Thermal correlation of the spin-½ Heisenberg antiferromagnet in a field on the chain of linked triangles at T = 8

The infinite chain of linked triangles has sites A, B and C in each cell (x). With a bare letter meaning cell 0, the bonds of type 1 are the translates of A–B, A–C and B–C; those of type 2 are the translates of A–C(−1). Each site has Pauli matrices σ = (X, Y, Z), and H is the sum of σᵢ·σⱼ over bonds of type 1, (1/4) σᵢ·σⱼ over bonds of type 2 and −Zᵢ over sites. Bound ⟨Z₁Z₂⟩, where spin 1 is on A and spin 2 is on B, in any equilibrium state at temperature T = 8 that has all of H's symmetries.

Bounds are rounded outwards (lower ones down, upper ones up), unless marked "about". Gaps come from the printed numbers.

In equilibrium no local operator a can lower the free energy, which gives the energy–entropy balance ⟨a†[H,a]⟩/T ≥ ⟨a†a⟩ ln(⟨a†a⟩/⟨aa†⟩). The right side is convex, and so at least its tangent (1 + t)⟨a†a⟩ − c⟨aa†⟩ whenever c ≥ eᵗ.

Number the nearby sites 3 = C, 4 = C(−1). Then [H, X₁] = −2iZ₁Y₂ + 2iY₁Z₂ − 2iZ₁Y₃ + 2iY₁Z₃ − (1/2)iZ₁Y₄ + (1/2)iY₁Z₄ − 2iY₁ and [H, Z₁] = −2iY₁X₂ + 2iX₁Y₂ − 2iY₁X₃ + 2iX₁Y₃ − (1/2)iY₁X₄ + (1/2)iX₁Y₄, and so on. Symmetry, with complex conjugation, reduces the averages needed below to m₁ = ⟨Z₁Z₂⟩, m₂ = ⟨Z₂⟩, m₃ = ⟨Z₁⟩, m₄ = ⟨X₁X₂⟩, m₅ = ⟨X₁X₂Z₃⟩, m₆ = ⟨X₁Z₂X₃⟩, m₇ = ⟨X₁X₃⟩, m₈ = ⟨Z₁Z₂Z₃⟩, m₉ = ⟨Z₁Z₃⟩, m₁₀ = ⟨X₁X₄⟩, m₁₁ = ⟨X₁Z₂X₄⟩, m₁₂ = ⟨Z₁Z₄⟩, m₁₃ = ⟨Z₂Z₄⟩ and m₁₄ = ⟨X₂X₄⟩. Each inequality is scaled to whole numbers.

For a lower bound:
a = X₂ + iY₂ + Z₁X₂ + iZ₁Y₂ has ⟨a†a⟩ = 4 − 4m₁ − 4m₂ + 4m₃, ⟨aa†⟩ = 4 + 4m₁ + 4m₂ + 4m₃ and ⟨a†[H,a]⟩ = −8m₁ + 8m₃ − 24m₄ − 8m₅ + 8m₆ − 8m₇ − 8m₈ + 8m₉ − 2m₁₀ + 2m₁₁, and with t = 1/4, c = 9/7 gives 4 + 256m₁ + 284m₂ + 32m₃ − 84m₄ − 28m₅ + 28m₆ − 28m₇ − 28m₈ + 28m₉ − 7m₁₀ + 7m₁₁ ≥ 0.
a = X₂ − iY₂ − Z₁X₂ + iZ₁Y₂ has ⟨a†a⟩ = 4 − 4m₁ + 4m₂ − 4m₃, ⟨aa†⟩ = 4 + 4m₁ − 4m₂ − 4m₃ and ⟨a†[H,a]⟩ = 16 − 24m₁ + 16m₂ − 24m₃ − 24m₄ + 8m₅ − 8m₆ − 8m₇ + 8m₈ + 8m₉ − 2m₁₀ − 2m₁₁, and with t = 1/2, c = 5/3 gives 32 + 116m₁ − 128m₂ − 44m₃ − 36m₄ + 12m₅ − 12m₆ − 12m₇ + 12m₈ + 12m₉ − 3m₁₀ − 3m₁₁ ≥ 0.
a = X₂ − X₁ − iY₁Z₂ + iZ₁Y₂ has ⟨a†a⟩ = 4 − 4m₁ − 8m₄, ⟨aa†⟩ = 4 + 4m₁ and ⟨a†[H,a]⟩ = 16 − 16m₁ − 32m₄ − 2m₁₀ − m₁₂ + m₁₃ + 2m₁₄, and with t = 1/2, c = 5/3 gives 64 + 256m₁ + 192m₄ − 6m₁₀ − 3m₁₂ + 3m₁₃ + 6m₁₄ ≥ 0.
Added with weights 8, 18, 7, these make 1056 + 5928m₁ − 32m₂ − 536m₃ + 24m₄ − 8m₅ + 8m₆ − 440m₇ − 8m₈ + 440m₉ − 152m₁₀ + 2m₁₁ − 21m₁₂ + 21m₁₃ + 42m₁₄ ≥ 0. As no m exceeds 1 in size, m₁ ≥ −465/988, about −0.471.

For an upper bound:
a = X₂ − X₁ + iY₁Z₂ − iZ₁Y₂ has ⟨a†a⟩ = 4 + 4m₁, ⟨aa†⟩ = 4 − 4m₁ − 8m₄ and ⟨a†[H,a]⟩ = −16 − 24m₁ + 8m₂ + 8m₃ − 8m₄ − 8m₇ − 8m₉ − 2m₁₀ − m₁₂ − m₁₃, and with t = 0, c = 1 gives −16 − 88m₁ + 8m₂ + 8m₃ − 72m₄ − 8m₇ − 8m₉ − 2m₁₀ − m₁₂ − m₁₃ ≥ 0.
a = X₂ − iY₂ has ⟨a†a⟩ = 2 + 2m₂, ⟨aa†⟩ = 2 − 2m₂ and ⟨a†[H,a]⟩ = 4 − 8m₁ + 4m₂ − 8m₃ − 8m₄, and with t = 1/4, c = 9/7 gives 4 − 7m₁ − 32m₂ − 7m₃ − 7m₄ ≥ 0.
a = X₂ + X₁ − iY₁Z₂ has ⟨a†a⟩ = 3 + 2m₁, ⟨aa†⟩ = 3 − 2m₁ + 4m₄ and ⟨a†[H,a]⟩ = −8m₁ + 6m₂ + 4m₃ − 8m₄ − 4m₉ − m₁₀ − m₁₂ − m₁₃, and with t = 1/4, c = 9/7 gives 6 − 340m₁ + 42m₂ + 28m₃ + 232m₄ − 28m₉ − 7m₁₀ − 7m₁₂ − 7m₁₃ ≥ 0.
The positive operator (1 − Z₃)(1 − Z₁) gives 1 − 2m₃ + m₉ ≥ 0.
Added with weights 3, 2, 1, 18, these make −16 − 618m₁ + 2m₂ + 2m₃ + 2m₄ − 24m₇ − 34m₉ − 13m₁₀ − 10m₁₂ − 10m₁₃ ≥ 0. As no m exceeds 1 in size, m₁ ≤ 27/206, about 0.131.

Imposing this for every a on k connected sites, at 12 equally spaced t up to ±0.6875, with stationarity and positive density matrices on k + 1 sites, is a semidefinite program. Gaps are relative to the size of a 14-site cluster's uncertified −0.11.
k | shapes of k sites | unknown averages | m₁ ≥ | m₁ ≤ | gap | time
1 | 2 | 8 | −1.000 | 0.342 | 1220% | 0.2 s
2 | 3 | 23 | −0.169 | −0.051 | 107% | 0.4 s
3 | 3 | 104 | −0.119 | −0.099 | 18% | 5 s

At k = 3, the range is [−0.733, 1.000] without the balance inequalities, [−0.162, −0.095] with only the negative t, [−0.121, −0.083] with only the positive t, and [−0.121, −0.096] with four t up to ±0.5625. Leaving out stationarity changes neither end by as much as 0.001. At other temperatures, with the t spaced to suit, it is [−0.031, −0.029] at T = 32, [−0.061, −0.056] at T = 16, [−0.218, −0.146] at T = 4 and [−0.342, −0.163] at T = 2.